Nucleation of superconductivity at a surface in a reversing magnetic field

The linearized Ginzburg–Landau operator H = −∂²/∂x² + (−i∂/∂y − A(x))² acts in the continuum half-plane, with ∂ψ/∂x = 0 at x = 0. The field B = A′ is −2 for 0 < x < 1.5 and 1 for x > 1.5, and A(0) = 0. Enclose E, the bottom of the spectrum.

Bounds are rounded outwards (lower ones down, upper ones up), and the least values of G and the parabolas' minima are rounded down. Gaps come from the printed numbers.

Here A = −2x and x − 4.5 in turn. For ψ = e^(iky)f(x), the potential for f is (A − k)², with lowest level E(k).

From above, take f = 27 + 12x − 4x² on 0 < x < 4.5, and 0 elsewhere.
x | ∫f² | ∫f′² | ∫Af² | ∫A²f²
0 to 1.5 | 16443/10 | 72 | −53703/20 | 388557/70
1.5 to 4.5 | 10368/5 | 576 | −21384/5 | 338256/35
The best k is ⟨A⟩ ≈ −1.87255, with energy 0.1743 + 4.0924 − 3.5064, so E ≤ 0.761.

At k = −2, for any continuous F, expanding ∫(f′ + Ff)² ≥ 0 bounds E(k) by the least of G = F′ − F² + (A + 2)².
x | F | G | least
0 to 0.25 | −1.6x | 2.4 − 8x + 1.44x² | 0.490
0.25 to 0.5 | −0.33 − 0.28x | 3.6111 − 8.1848x + 3.9216x² | 0.499
0.5 to 0.75 | −0.67 + 0.4x | 3.9511 − 7.464x + 3.84x² | 0.513
0.75 to 1 | −0.79 + 0.56x | 3.9359 − 7.1152x + 3.6864x² | 0.502
1 to 1.25 | −0.79 + 0.56x | 3.9359 − 7.1152x + 3.6864x² | 0.507
1.25 to 1.5 | −0.44 + 0.28x | 4.0864 − 7.7536x + 3.9216x² | 0.521
1.5 to 1.75 | 0.04 − 0.04x | 6.2084 − 4.9968x + 0.9984x² | 0.521
1.75 to 2 | −0.52 + 0.28x | 6.2596 − 4.7088x + 0.9216x² | 0.528
2 to 2.25 | −0.92 + 0.48x | 5.8836 − 4.1168x + 0.7696x² | 0.516
2.25 to 2.5 | −1.19 + 0.6x | 5.4339 − 3.572x + 0.64x² | 0.503
2.5 to 2.75 | −1.39 + 0.68x | 4.9979 − 3.1096x + 0.5376x² | 0.512
2.75 to 3 | −1.39 + 0.68x | 4.9979 − 3.1096x + 0.5376x² | 0.501
3 to 3.25 | −1.39 + 0.68x | 4.9979 − 3.1096x + 0.5376x² | 0.507
3.25 to 3.5 | −1.13 + 0.6x | 5.5731 − 3.644x + 0.64x² | 0.490
above 3.5 | −2.53 + x | 0.8491 + 0.06x | 1.059
The boundary term has the right sign, as F(0) = 0 ≥ 0, so E(−2) ≥ 0.490, against an uncertified estimate of 0.699.

Outside −5.5 ≤ k ≤ 2.5, |A − k| ≥ 2.5 for 0 ≤ x ≤ 1.5. Any zero of A − k then has 2.5 magnetic lengths of uniform field on each side. Cut out with Neumann ends, that oscillator starts above 0.98|B|, and the potential is higher everywhere else, so E(k) ≥ 0.98. In between, E(k) − k² is a minimum of functions linear in k, so it's concave and lies above its chords. Fine step potentials bound E(k) at each node:
k | E(k) ≥ | parabola below E back to the last node (rounded) | its minimum
−5.5 | 10.256 | – | –
−2.7 | 0.994 | k² + 4.8921k + 6.9128 | 0.994 at −2.7
−2.1 | 0.706 | k² + 4.3200k + 5.3680 | 0.702 at −2.16
−2 | 0.699 | k² + 4.0300k + 4.7590 | 0.698 at −2.02
−1.9 | 0.701 | k² + 3.9200k + 4.5390 | 0.697 at −1.96
−1.6 | 0.749 | k² + 3.6600k + 4.0450 | 0.696 at −1.83
−1 | 0.928 | k² + 2.8983k + 2.8263 | 0.726 at −1.45
−0.2 | 0.999 | k² + 1.2888k + 1.2168 | 0.801 at −0.64
0.7 | 0.999 | k² − 0.5000k + 0.8590 | 0.796 at 0.25
1.6 | 0.999 | k² − 2.3000k + 2.1190 | 0.796 at 1.15
2.5 | 0.999 | k² − 4.1000k + 4.9990 | 0.796 at 2.05
The weakest stretch, −1.9 to −1.6, gives E ≥ 0.696.

Finite elements at k = −1.975 give E ≤ 0.69916. Adding nodes where the bound is weakest, with each E(k) bounded to five places:
nodes | weakest k | lower | gap/max abs(B) | seconds
2 | −0.92 | −11 | 5.8 | 0.4
4 | −2.21 | −0.6 | 0.65 | 0.7
7 | −1.61 | 0.55 | 0.075 | 1
11 | −1.83 | 0.6965 | 0.0013 | 2
14 | −1.97 | 0.69900 | 8.0e-5 | 2
With 14 nodes, the parabolas stay above the unrounded upper bound outside [−2.1, −1.9], so any minimizing k lies there.

At k = −1.975, ⟨x⟩ ≈ 1.92, ⟨(A − k)²⟩ ≈ 0.478 and E″ ≈ 0.88, and the regions hold 0.3400 and 0.6600 of the state (uncertified). The band dips at least 0.300 below the bulk Landau level 1.